Temple and Schur bounds for Fe₄ as a butterfly

All 4 sites are Fe³⁺ (s = 5/2). H = Σ J Sᵢ·Sⱼ over 5 bonds (model values, cm⁻¹):
J = 60 on 1–2
J = 10 on 1–3, 2–3, 2–4
J = 8 on 1–4
Bound E(S), the lowest energy of total spin S, and find the ground state's spin.

Bounds are rounded outwards (lower ones down, upper ones up), and the squared elements w and the terms of Schur's sum are rounded up. Errors and differences come from the printed numbers.

With S(…) summing spins, H is H₀ = 60 S₁·S₂ + 10 S(1,2)·S(3,4) plus V = −2 S₁·S₄. If S(1,2) and S(3,4) have spins a and b, H₀ has Kambe's levels ε = 25 a(a+1) − 5 b(b+1) + 5 S(S+1) − 525. Also −2 S₁·S₄ ≥ −2×(5/2)×(5/2) = −12.5.

By Weyl, a sector's nth level is at least its nth ε − 12.5; ρ is this bound for n = 2. Its first Kambe state has ⟨H⟩ = η ≥ E, where each bond of V adds J × projection factors × the dot product of the groups it joins. V's squared elements w to other states follow from 6j symbols, and only nonzero ones are listed. Temple gives E ≥ η − Σw/(ρ − η) if η < ρ. The Schur complement gives E ≥ L if L < ρ and Σ w/(ε − 12.5 − L) ≤ η − L.

S = 0, 6 multiplets: (a, b) = (0, 0) at ε = −525, (1, 1) at −485, (2, 2) at −405, (3, 3) at −285, …
  η = −525 + 0 = −525, and ρ = −497.5.
  To (1, 1) at −485: w = 2²×1225/48 < 102.1
  Temple: E ≥ −525 − 102.1/27.5 ≥ −528.72.
  Schur: L = −528.32 works, as 102.1/30.82 ≤ 3.313 ≤ 3.32.

S = 1, 15 multiplets: (a, b) = (0, 1) at ε = −525, (1, 2) at −495, (1, 1) at −475, (1, 0) at −465, …
  η = −525 + 0 = −525, and ρ = −507.5.
  To (1, 2) at −495: w = 2²×140/9 < 62.23
  To (1, 1) at −475: w = 2²×35/24 < 5.834
  To (1, 0) at −465: w = 2²×1225/144 < 34.03
  Temple: E ≥ −525 − 102.094/17.5 ≥ −530.84.
  Schur: L = −528.74 works, as 62.23/21.24 + 5.834/41.24 + 34.03/51.24 ≤ 2.93 + 0.142 + 0.665 = 3.737 ≤ 3.74.

S = 2, 21 multiplets: (a, b) = (0, 2) at ε = −525, (1, 3) at −505, (1, 2) at −475, (1, 1) at −455, …
  η = −525 + 0 = −525, and ρ = −517.5.
  To (1, 3) at −505: w = 2²×189/16 = 47.25
  To (1, 2) at −475: w = 2²×35/8 = 17.5
  To (1, 1) at −455: w = 2²×28/3 < 37.34
  Temple: E ≥ −525 − 102.09/7.5 ≥ −538.62, worse than Weyl's −537.5.
  Schur: L = −529.85 works, as 47.25/12.35 + 17.5/42.35 + 37.34/62.35 ≤ 3.826 + 0.414 + 0.599 = 4.839 ≤ 4.85.

S = 3, 24 multiplets: (a, b) = (0, 3) at ε = −525, (1, 4) at −515, (1, 3) at −475, (2, 5) at −465, …
  η = −525 + 0 = −525, and ρ = −527.5.
  To (1, 4) at −515: w = 2²×25/3 < 33.34
  To (1, 3) at −475: w = 2²×35/4 = 35
  To (1, 2) at −445: w = 2²×135/16 = 33.75
  Temple fails, as η ≥ ρ.
  Schur: L = −532.68 works, as 33.34/5.18 + 35/45.18 + 33.75/75.18 ≤ 6.437 + 0.775 + 0.449 = 7.661 ≤ 7.68.

Diagonalization certifies −527.38303 ≤ E(0) ≤ −527.38302. Errors from that upper end, relative to η − E ≈ −525 + 527.38302 = 2.38302, with Schur and Ritz keeping the lowest Kambe states exactly:
  Weyl: ≥ −537.5 (425%)
  Temple: ≥ −528.72 (56%)
  1 state: ≥ −528.32 (39%), ≤ −525 (100%)
  2 states: ≥ −527.3871 (0.17%), ≤ −527.354 (1.2%)
  3 states: ≥ −527.38303 (<0.01%), ≤ −527.38298 (<0.01%)
Second-order perturbation theory, −525 − 102.1/40 ≈ −527.55, is too low by 7.0% of η − E.

For other spins Weyl gives E(4) ≥ −537.5 from (0, 4), E(5) ≥ −537.5 from (0, 5), E(6) ≥ −427.5 from (1, 5), and no less for the rest. Schur improves that to E(5) ≥ −527.36. That leaves S = 0, 1, 2, 3 and 4 open. With every sector diagonalized, E(4) ≤ −529.179 and any other spin has E ≥ −528.352, so 4 is lowest, by at least 0.827 cm⁻¹.